Entropy of a four-state model with exclusions up to second neighbours on the square lattice

Each site of the infinite square lattice is in one of the states a, b, c, d. Nearest neighbours may not form the pair dd, and diagonal neighbours may not form the pairs ad, bb or cd, in either order. All allowed configurations have weight 1. Bound κ = lim Z^(1/N), where Z sums these weights on a rectangle of N sites with free boundaries. The entropy per site is ln κ.

Bounds are rounded outwards (lower ones down, upper ones up). Gaps and percentages come from the printed numbers.

Let λₙ and μₙ be the growth factors of Z per row on an open strip and on a cylinder, with rows of n sites. Building Z column by column instead uses a matrix S that is symmetric, because the weights are mirror symmetric. Rayleigh's principle for S, with half of a strip as trial vector, gives κ^(n−m) ≥ λₙ/λₘ for odd m < n, and tr Sⁿ gives κⁿ ≤ μₙ for even n (Calkin–Wilf).

Each growth factor is the top eigenvalue of a transfer matrix T. Rows equivalent under spatial symmetry or exchanging a with c form one class, as do those joined by a slash, which continue alike. Entry (i, j) sums the weights of all rows of class j that can follow one of class i. Rows that are forbidden, or that nothing can follow, are left out.

Strip of 1, on a, b, d: T = [2 1 1; 2 1 1; 2 1 0] has the characteristic factor x² − 3x − 3, so λ₁ = (3 + √21)/2 ≈ 3.7913.
Strip of 2, on aa/ac, ab, ad, bb, bd: T = [4 4 0 1 0; 4 2 2 0 1; 0 2 2 1 1; 4 0 4 0 0; 0 2 2 0 0] maps (15, 13, 7, 11, 5) to (123, 105, 56, 88, 40), so 56/7 ≤ λ₂ ≤ 123/15. Numerically, λ₂ ≈ 8.1205. Closing it changes nothing, so μ₂ = λ₂.
Strip of 3, on aaa/aac/aca, aab/acb, aad/acd, aba/abc, abb, abd, ada/adc, adb/bdb, bab, bad, bbb, bbd, dad, dbd: T = [8 8 0 4 4 0 0 0 2 0 1 0 0 0; 8 8 0 0 0 0 0 0 2 0 0 0 0 0; 0 0 0 4 4 0 0 0 0 0 1 0 0 0; 8 0 8 4 0 4 0 0 0 0 0 0 2 1; 8 0 8 0 0 0 0 0 0 0 0 0 2 0; 0 0 0 4 0 2 0 0 0 0 0 0 0 0; 0 0 0 0 0 0 0 0 2 4 1 2 2 1; 0 0 0 0 0 0 0 0 2 4 0 0 2 0; 8 8 0 0 0 0 4 5 2 0 0 0 0 0; 0 0 0 0 0 0 4 5 0 0 0 0 0 0; 8 0 8 0 0 0 4 0 0 0 0 0 2 0; 0 0 0 0 0 0 4 0 0 0 0 0 0 0; 0 0 0 4 4 0 4 5 0 0 1 0 0 0; 0 0 0 4 0 0 4 0 0 0 0 0 0 0], so λ₃ ≈ 20.865.
Cylinder of 3, on aaa/aac, aab/abc, aad/acd, abb, abd, bbb: T = [8 12 0 6 0 1; 8 4 0 0 0 0; 0 0 0 2 0 1; 8 0 4 0 0 0; 0 0 0 0 2 0; 8 0 12 0 0 0] has the characteristic factor x⁵ − 12x⁴ − 140x³ + 464x² + 1536x − 1024, so μ₃ ≈ 18.075.
Cylinder of 4, on aaaa/aaac/aacc/acac, aaab/aabc/abac, aaad/aacd/acad, aabb/abbc, aabd/abdc, abab/abcb, abad/abcd, abbb, abbd/bbbd, abdb, adad/adcd, adbd/bdbd, bbbb: T = [16 32 0 16 0 8 0 8 0 0 0 0 1; 16 16 0 0 0 4 0 0 0 0 0 0 0; 0 0 0 0 0 4 0 4 0 0 0 0 1; 16 0 0 0 0 0 0 0 0 0 0 0 0; 0 0 0 0 0 4 0 0 0 0 0 0 0; 16 16 16 0 16 4 0 0 0 4 4 5 0; 0 0 0 0 0 0 0 0 0 0 4 5 0; 16 0 16 0 0 0 0 0 0 0 4 0 0; 0 0 0 0 0 0 0 0 0 0 4 0 0; 0 0 0 0 0 4 0 0 0 2 0 0 0; 0 0 0 0 0 4 8 4 10 0 4 5 1; 0 0 0 0 0 4 8 0 0 0 4 0 0; 16 0 32 0 0 0 0 0 0 0 8 0 0], so μ₄ ≈ 48.272.

Each eigenvalue lies between a Rayleigh quotient and the largest ratio (Tv)ᵢ/vᵢ of a positive vector (Collatz–Wielandt), and what follows uses those enclosures unrounded, or the exact values. The table takes the best m, and gives the least gap so far in ln κ over the entropy, Δ ≈ 0.964 per site. The time at n = 5 includes finding μ₅.
n | m | κ ≥ | κ ≤ | gap/Δ | time
2 | 1 | 2.1418 | 2.8497 | 30% | <0.01 s
3 | 1 | 2.3459 | – | 20% | <0.01 s
4 | 3 | 2.5987 | 2.6359 | 1.5% | <0.01 s
5 | 3 | 2.6103 | – | 1.0% | 0.01 s
6 | 5 | 2.6222 | 2.6247 | 0.099% | 0.04 s
7 | 5 | 2.6228 | – | 0.075% | 0.05 s
8 | 7 | 2.62325 | 2.62356 | 0.012% | 1 s
9 | 7 | 2.62333 | – | 0.0091% | 2 s

In ln κ, the row n = 4 lies 0.98% of Δ below the best lower bound and 0.49% above the best upper one, whereas the naive λ₄^(1/4) = 2.714 lies 3.5% above the upper.

Altogether 2.62333 ≤ κ ≤ 2.62356, so 0.964444 ≤ ln κ ≤ 0.964533. Averaging each interaction independently, like Pauling, gives κ ≈ 4 × (15/16)² × 121/256 = 1.6617, whose logarithm lies 47% of Δ below the lower bound.